A stack of three layers of electrons

Fermions with the Coulomb interaction fill parallel planes, each with density 1/(πr_s²) and a neutralizing background in that plane, with no tunnelling. In Hartree units, we bound the ground-state energy per particle, ε, for d = 15, 50 and 100.

Layer | Height z | Charge | r_s | Flavours | Principal masses
1 | 0 | −1 | 50 | 2 | 1, 4
2 | d | −1 | 50 | 2 | 0.5
3 | 2d | −1 | 30 | 4 | 1, 5

Bounds on ε are rounded outwards (lower ones down, upper ones up). Gaps and the trial's gain come from the printed numbers.

A layer with ν flavours has kinetic energy at least t = 1/(ν m r_s²), and its Fermi sea has the exchange energy −8/(3π√ν r_s), with m the masses' geometric mean and exchange reduced by the ellipse. From above, each layer is independently a sea, a polarized sea or a crystal (a polarized determinant of Gaussians on a triangular lattice). Let x be its share of the particles.

Layer | Share x | t | Exchange | Best state | Kinetic | Potential
1 | 9/43 | 0.000100 | −0.0117 | crystal | 0.00113 | −0.02119
2 | 9/43 | 0.000400 | −0.0120 | crystal | 0.00189 | −0.02026
3 | 25/43 | 0.000124 | −0.0136 | crystal | 0.00219 | −0.03470
So Σxt = 0.00018 and ε ≤ −0.0269.

From below (Onsager, Lieb–Narnhofer), smear each charge of layer i, and its background, over a ball of radius Rᵢ, and let zᵢⱼ be the layers' distances. By Newton's theorem that can only lower repulsion. The smeared energy is positive, once the self-energies 3x/(5R) are added. A sheet's potential is −2πn|z|, so unsmearing the backgrounds costs xᵢ⟨|zᵢⱼ + h − h′| − zᵢⱼ⟩/r_s,j² for each ordered pair of layers, h and h′ being heights in their balls. Within a layer that's 18xR/(35r_s²). For hollow shells 3/5 and 18/35 become 1/2 and 2/3.

d = 15 | 1 | 2 | 3
R | 33 | 28 | 28
R/r_s | 0.66 | 0.56 | 0.93
self-energy | 0.00381 | 0.00449 | 0.01246
own background | 0.00142 | 0.00121 | 0.00930
The overlap 2–3 (28 + 28 > 15) costs 0.00185, 1–2 (33 + 28 > 15) costs 0.00083 and 1–3 (33 + 28 > 30) costs 0.00040. So ε ≥ 0.00018 − 0.02076 − 0.01193 − 0.00308, which certifies −0.0356.

d = 50 | 1 | 2 | 3
R | 49 | 44 | 32
R/r_s | 0.98 | 0.88 | 1.1
self-energy | 0.00256 | 0.00285 | 0.01090
own background | 0.00211 | 0.00189 | 0.01063
The overlap 1–2 (49 + 44 > 50) costs 0.00014 and 2–3 (44 + 32 > 50) costs 0.00008. So ε ≥ 0.00018 − 0.01631 − 0.01463 − 0.00022, which certifies −0.0310.

d = 100 | 1 | 2 | 3
R | 54 | 54 | 32
R/r_s | 1.1 | 1.1 | 1.1
self-energy | 0.00233 | 0.00233 | 0.01090
own background | 0.00233 | 0.00233 | 0.01063
The overlap 1–2 costs less than 0.00001. So ε ≥ 0.00018 − 0.01556 − 0.01529 − 0.00001, which certifies −0.0307.

ε ≥ | d = 15 | d = 50 | d = 100
equal shells | −0.0374 (R = 23) | −0.0329 (R = 30) | −0.0328 (R = 30)
unequal shells | −0.0372 | −0.0323 | −0.0319
unequal balls | −0.0356 | −0.0310 | −0.0307
best gap/0.0271, the trial's gain over Σxt | 32% | 15% | 14%